Bounds from concavity in the extended Hubbard model of polydendralene

An infinite chain of C2H2 units is modelled by one π orbital on each of the sites A, B (carbon). Each cell's bonds, with the far end's cell offset in brackets, are of two types:
  α: A–B, with t = 2.6
  β: A–A(1), with t = 2.2
Coordination numbers are 3 for A, and 1 for B.

  H = Σ_bonds [−t T_ij + V q_i q_j] + Σ_sites (U/2) q_i²,

with T_ij = Σ_σ (c†_iσ c_jσ + h.c.) and q_i = n_i − 1. Here V = 5 and U = 11. Energies are in eV. There is n = 1 electron per site, and e is the ground-state energy per site. What do energy bounds at other values of V prove about w = ⟨∂H/∂V⟩ per site, in any ground state at V = 5?

Bounds on e and w are rounded outwards (lower ones down, upper ones up). Gaps come from the printed numbers.

Here w = 0.5⟨q_i q_j on α bonds⟩ + 0.5⟨q_i q_j on β bonds⟩, averaged over equivalent terms. The ground state at V = 5 is a trial state at any other V, so e(V) ≤ e(5) + (V − 5)w. A lower bound at a larger V therefore limits w from below, and one at a smaller V from above.

Lower bounds come from Anderson's argument. In a symmetry-averaged state equivalent terms have equal means, so one cell of H has the same mean as any cluster operator h with the same total coefficient for each type of term. That mean is at least the lowest level of h over all particle numbers. The coefficients are optimized on the sites A0 A1 B1 A2, and then on A0 A1 B1 A2 B2 A3 B3 A4, there with T_ij and S_i·S_j allowed on further pairs (S_i the spin at i), in 8 s a point. Sites are named by position, so B1 is site B of cell 1. Upper bounds are from matrix-product states of bond dimension up to 56. The gap between the two is given relative to the energy that the upper bound gains over uncorrelated sites, filled at random so as to minimize just the on-site terms. These have energy 0.

At V = 5, with sites numbered from 1 as listed, the coefficients on four sites round to
  h = −2.6 T_23 − 2.2(T_12 + T_24)/2 + 0.62(q_1² + q_4²)/2 + 4.88 q_2² + 5.5 q_3² + 5 q_2 q_3 + 5(q_1 q_2 + q_2 q_4)/2.
With 0, 1, 2, … electrons the lowest levels are about 21.00, 4.76, −3.828, −3.812, −3.830, −3.812, −3.828, 4.76, 21.00. The proved minimum gives e ≥ −3.8296/2 = −1.9148. A separate certificate, not shown, has less rounded coefficients, and its own minimum over all particle numbers gives −1.9146.

At V = 10, the coefficients on four sites round to
  h = −2.6 T_23 − 2.2(T_12 + T_24)/2 + 8.04(q_1² + q_4²)/2 − 2.54 q_2² + 5.5 q_3² + 10 q_2 q_3 + 10(q_1 q_2 + q_2 q_4)/2.
The levels are about 31.00, 11.58, −10.049, −9.51, −10.047, −9.51, −10.049, 11.58, 31.00. The proved minimum gives e ≥ −10.0488/2 = −5.0244.

The table's other lower bounds, including all those on 8 sites, come from separate certificates that are not shown. Unless stated otherwise, what follows uses the better lower bound in each row.
V | lower bound, 4 sites | lower bound, 8 sites | upper bound | gap
0 | −1.3402 | −1.2900 | – | –
1.25 | −1.4457 | −1.3921 | – | –
2.5 | −1.5694 | −1.5117 | −1.5068 | 0.33%
3.75 | −1.7194 | −1.6558 | – | –
5 | −1.9146 | −1.8418 | −1.8335 | 0.45%
7.5 | −2.9705 | −2.8079 | – | –
10 | −5.0244 | −4.9809 | −4.9791 | 0.036%
15 | −9.7818 | −9.7743 | – | –
20 | −14.6948 | −14.6923 | – | –

The chords from V = 5 are:
  to 0: w ≤ (−1.8335 + 1.2900)/5 ≤ −0.108
  to 1.25: w ≤ (−1.8335 + 1.3921)/3.75 ≤ −0.117
  to 2.5: w ≤ (−1.8335 + 1.5117)/2.5 ≤ −0.128
  to 3.75: w ≤ (−1.8335 + 1.6558)/1.25 ≤ −0.142
  to 7.5: w ≥ (−2.8079 + 1.8335)/2.5 ≥ −0.390
  to 10: w ≥ (−4.9809 + 1.8335)/5 ≥ −0.630
  to 15: w ≥ (−9.7743 + 1.8335)/10 ≥ −0.795
  to 20: w ≥ (−14.6923 + 1.8335)/15 ≥ −0.858
So −0.390 ≤ w ≤ −0.142, from V = 7.5 and 3.75. The trial state has −0.169 (uncertified). With four sites the range is −0.455 to −0.105.

At V = 2.5 the best chords go to 3.75 and 1.25: w ≥ (−1.6558 + 1.5068)/1.25 ≥ −0.120 and w ≤ (−1.5068 + 1.3921)/1.25 ≤ −0.091, against −0.104 in the trial state.
At V = 10 the best chords go to 15 and 7.5: w ≥ (−9.7743 + 4.9791)/5 ≥ −0.960 and w ≤ (−4.9791 + 2.8079)/2.5 ≤ −0.868, against −0.928 in the trial state.
Thus w falls by at least 0.748 from V = 2.5 to 10. Concavity also fills in the table: e(6.25) is at least the average of −1.8418 and −2.8079, so at least −2.3249, and at most −1.8335 + 1.25 × (−0.142) ≤ −2.0110 eV.